16 + 7 unequal charges on the sphere S² with the Coulomb repulsion 1/r

23 classical particles lie on the unit sphere in ℝ³: 16 of kind A with charge q = 1 and 7 of kind B with charge q = 2. A pair at chord distance r has the energy qq′ times 1/r. Enclose the lowest total energy E₀.

Bounds are rounded outwards (lower ones down, upper ones up). Unless stated otherwise, gaps come from the printed bounds.

With t = x·y = 1 − r²/2, two unit charges have f(t) = 1/(2 − 2t)^(1/2). The zonal polynomials of S² are P₁ = t, P₂ = (3t² − 1)/2, P₃ = (5t³ − 3t)/2, P₄ = (35t⁴ − 30t² + 3)/8, … By the addition theorem, Σ_ij z_i z_j P_k(t_ij) ≥ 0 for any weights z.

First take z = q. Then any h = Σ c_k P_k ≤ f with c₁, c₂, … ≥ 0 gives E₀ ≥ [900c₀ − 44h(1)]/2, as Σq = 30 and Σq² = 44. That is the Delsarte–Yudin problem for M = 225/11 ≈ 20.455 equal particles. If their low multipoles vanished, a particle's partners would have Σ t^j = M⟨t^j⟩ − 1, with the uniform average ⟨t^j⟩, that is −1, 5.8182, −1, 3.0909, −1, 1.9221, … The best h of degree m touches f at the nodes t of their Gauss or Radau rule, with weights w, and proves 22 Σ w f. The table skips some m, and uses the unrounded t and w.
m | t (w) | f(t) | lower bound
1 | −0.051 (19.45) | 0.6896 | 295.1
2 | −1 (4.82), 0.261 (14.63) | 0.5000, 0.8226 | 317.8
3 | −0.605 (9.56), 0.484 (9.89) | 0.5581, 0.9841 | 331.6
4 | −1 (2.09), −0.345 (9.7), 0.579 (7.66) | 0.5000, 0.6096, 1.090 | 336.89
5 | −0.799 (5.06), −0.102 (8.3), 0.640 (6.09) | 0.5271, 0.6735, 1.178 | 339.60
7 | −0.964 (1.44), −0.618 (5.46), 0.022 (7.11), 0.662 (5.44) | 0.5046, 0.5558, 0.7151, 1.217 | 340.36

A single h touches f at the same t for all pairs, whatever their charges. Instead give pairs of the kinds a and b their own h_ab = c_ab + Σ G_k[a, b] P_k ≤ f. If the matrices G_k are positive semidefinite, each multipole term T_k = ½ Σ_ij q_i q_j G_k[a_i, a_j] P_k(t_ij) is nonnegative, and E is a constant plus Σ_pairs qq′(f − h_ab) + Σ T_k. A certificate of degree 4, checked in interval arithmetic, is
h_AA = 0.85111 + 0.6019 P₁ + 0.3784 P₂ + 0.2128 P₃ + 0.085 P₄
h_AB = 0.84579 + 0.5724 P₁ + 0.3398 P₂ + 0.1715 P₃ + 0.0582 P₄
h_BB = 0.83809 + 0.5444 P₁ + 0.3052 P₂ + 0.1388 P₃ + 0.0399 P₄
The G_k pass an exact positivity test, with determinants 3.3×10⁻⁵, 2.4×10⁻⁵, 0.00012, 4.3×10⁻⁶. The constant is qq′c_ab for each pair, less ½q² Σ_k G_k[a, a] for each particle:
E₀ ≥ 120 × 0.85111 + 224 × 0.84579 + 84 × 0.83809 − 8 × 1.2781 − 14 × 1.0283 = 337.36872.

Semidefinite programs give the best certificates. The middle columns are the dual optimum's nearest shell with at least 0.05 partners, as t (partners), and are uncertified.
degree | A around A | A around B | B around B | lower bound | seconds
1 | −0.019 (15) | −0.054 (16) | −0.091 (6) | 295.2 | 0.08
2 | 0.306 (11.77) | 0.257 (11.42) | 0.204 (4.87) | 318.0 | 0.1
4 | 0.643 (6.37) | 0.57 (5.57) | 0.489 (2.98) | 337.39 | 0.2
6 | 0.75 (3.73) | 0.647 (4.68) | 0.528 (2.12) | 341.348 | 0.3
8 | 0.759 (2.78) | 0.663 (5.53) | 0.536 (1.01) | 341.707 | 0.4
13 | 0.758 (2.52) | 0.667 (5.86) | 0.552 (0.54) | 341.762 | 0.5
22 | 0.759 (2.53) | 0.667 (5.82) | 0.55 (0.57) | 341.763 | 0.9

The best of 800 numerical descents (point group C1) has its nearest pairs in these ranges (up to four in a row).
pairs | t (partners) | energy of all such pairs
A around A | 0.79 to 0.71 (3.25), 0.61 to 0.52 (0.5), 0.42 (0.25), 0.31 to 0.13 (3.5) | 101.6660
A around B | 0.69 to 0.62 (4), 0.22 to −0.04 (4.57), −0.17 to −0.38 (2.14), −0.47 to −0.8 (4.43) | 175.7600
B around B | 0.6 to 0.54 (2), 0.07 to −0.11 (1.71), −0.39 to −0.4 (0.57), −0.56 (0.29) | 64.4892
So 341.763 ≤ E₀ ≤ 341.916. Relative to the correlation energy (the 86.08 saved over random positions), the gap is 1.8% with a single h of degree 7, and with matrices 54% at degree 1, 28% at 2, 5.3% at 4, 0.66% at 6, 0.24% at 8, 0.18% at 13 and 0.18% at 22.

From unrounded values, the last gap comes from f − h on AA pairs (29%), T₁ (9%), T₈ (8%), T₇ (8%) and other terms, each no larger (46% in all). In the degree-22 certificate, the top eigenvectors of G₁, G₂, …, times the charges, weight a B 1.85, 1.7, 1.51, 1.27, 0.97, 0.58, 0.04 times as much as an A, against the charge ratio 2.